A one-dimensional cluster A₃B₂ with contact forces

The real line holds three bosons A of mass 2 and two bosons B of mass 1. H = Σpᵢ²/2mᵢ + Σgᵢⱼδ(xᵢ − xⱼ) over ten pairs (ħ = 1), where g(AA) = −3, g(AB) = −1 and g(BB) = −3. Is A₃B₂ stable, and where is the bottom E of its spectrum?

Decimal bounds, including those on the margin of stability, are rounded outwards (lower ones down, upper ones up). Percentages come from the printed bounds.

A pair of reduced mass μ has the cusp exp(−κ|x|), with κ = −μg: κ(AA) = 3 × 1 = 3, κ(AB) = 1 × 2/3 = 2/3 and κ(BB) = 3 × 1/2 = 3/2. So A₂ is bound at −½ × 3 × 3 = −9/2, AB is bound at −½ × 2/3 × 1 = −1/3 and B₂ is bound at −½ × 3/2 × 3 = −9/4.

Hall–Post: the internal kinetic energy is the sum of the pairs' relative ones with weights (mᵢ + mⱼ)/8, and each weight divides that pair's energy. That gives E ≥ −3 × (9/2)/(1/2) − 6 × (1/3)/(3/8) − (9/4)/(1/4) = −124/3 ≥ −41.3334.

Barta: E is at least the least Hψ/ψ of any positive ψ. The product ψ of the ten cusps cancels every δ, and decays in each gap at the rate a = Σκ of the pairs spanning it. With vᵢ = −∂ᵢ ln ψ/mᵢ, the six orderings up to reflection have
ordering | a | v | Hψ/ψ = −Σ½mv² | probability, rounded to sum to 1
AAABB | 22/3, 26/3, 4, 7/2 | −11/3, −2/3, 7/3, 1/2, 7/2 | −121/9 − 4/9 − 49/9 − 1/8 − 49/8 = −307/12 | 0.4000
AABAB | 22/3, 26/3, 19/2, 7/2 | −11/3, −2/3, −5/6, 3, 7/2 | −121/9 − 4/9 − 25/72 − 9 − 49/8 = −1057/36 | 0.1684
AABBA | 22/3, 26/3, 19/2, 22/3 | −11/3, −2/3, −5/6, 13/6, 11/3 | −121/9 − 4/9 − 25/72 − 169/72 − 121/9 = −1081/36 | 0.0804
ABAAB | 22/3, 19/2, 19/2, 7/2 | −11/3, −13/6, 0, 3, 7/2 | −121/9 − 169/72 − 9 − 49/8 = −371/12 | 0.1536
ABABA | 22/3, 19/2, 19/2, 22/3 | −11/3, −13/6, 0, 13/6, 11/3 | −121/9 − 169/72 − 169/72 − 121/9 = −379/12 | 0.0367
BAAAB | 7/2, 19/2, 19/2, 7/2 | −7/2, −3, 0, 3, 7/2 | −49/8 − 9 − 9 − 49/8 = −121/4 | 0.1609
The least value, in ABABA, proves E ≥ −379/12 ≥ −31.5834. The probabilities go as 1/Πa, halved for ABABA and BAAAB with no separate mirror image, and averaging with their unrounded values gives E ≤ −28.3672.

The v need not be a gradient. Squaring ∂ᵢ + mᵢvᵢ proves E ≥ −max Σ½mv² whenever the separation speeds of two neighbours, before and after their exchange, add up to at least −2g: 6 for AA, 2 for AB and 6 for BB. The optimum rounds to this, with v reversed and negated in mirror images.
ordering | v | Σ½mv²
AAABB | −3.83, −0.83, 2.17, 1, 4 | 28.5667
AABAB | −3.7, −0.7, −0.38, 2.79, 3.61 | 28.55235
AABBA | −3.64, −0.64, −0.71, 2.29, 3.47 | 28.5742
ABAAB | −3.56, −1.81, −0.13, 2.87, 3.46 | 28.55125
ABABA | −3.48, −2.07, 0, 2.07, 3.48 | 28.5057
BAAAB | −3.25, −3, 0, 3, 3.25 | 28.5625
In AAABB, for instance, AA has 2 × 3 = 6, AB has −1.17 + 3.17 = 2 with AABAB and BB has 2 × 3 = 6. Hence E ≥ −28.5742.

For an upper bound, let the rate in a gap depend freely on the two groups that it separates: a = 7.4 for A–A₂B₂, 3.6 for B–A₃B, 8.9 for A₂–AB₂, 9.4 for AB–A₂B and 4.6 for B₂–A₃.
ordering | probability | v | Σ½mv² | contacts Σga
AAABB | 0.3598 | −3.7, −0.75, 2.15, 1, 3.6 | 25.86 | −22.2 − 26.7 − 4.6 − 10.8 = −64.3
AABAB | 0.1761 | −3.7, −0.75, −0.5, 2.9, 3.6 | 29.27 | −22.2 − 8.9 − 9.4 − 3.6 = −44.1
AABBA | 0.0856 | −3.7, −0.75, −0.5, 2, 3.7 | 30.07 | −22.2 − 8.9 − 28.2 − 7.4 = −66.7
ABAAB | 0.1667 | −3.7, −2, 0, 2.9, 3.6 | 30.58 | −7.4 − 9.4 − 28.2 − 3.6 = −48.6
ABABA | 0.0405 | −3.7, −2, 0, 2, 3.7 | 31.38 | −7.4 − 9.4 − 9.4 − 7.4 = −33.6
BAAAB | 0.1713 | −3.6, −2.9, 0, 2.9, 3.6 | 29.78 | −3.6 − 28.2 − 28.2 − 3.6 = −63.6
The unrounded entries give E ≤ −28.4671, and sums of 3, 8 and 24 such functions, with identical particles told apart and then symmetrized, give −28.4798, −28.5052 and −28.5143 (3.0 s).

Against E ≤ −28.5143, relative gaps are 45% for Hall–Post, 11% for Barta and 0.16% for the unrounded v, whose bound is −28.5588 (9 ms). Uncertified, the optimum's multipliers (and the trial state) give probability 0.325 (0.342) to AAABB, 0.191 (0.183) to BAAAB and 0.176 (0.174) to AABAB, the trial state's three likeliest orderings, while ⟨δ⟩ is 4.20 (4.20) for AA, 2.14 (2.14) for AB and 2.14 (2.12) for BB.

The same bound on the fragments gives thresholds of at least −20.8793 for B + A₃B, −81/4 for B₂ + A₃, at least −10.8851 for A + A₂B₂, at least −8.0539 for A₂ + AB₂ and at least −6.1267 for AB + A₂B. So A₃B₂ is stable, by at least 7.6350, or about 27% of |E|.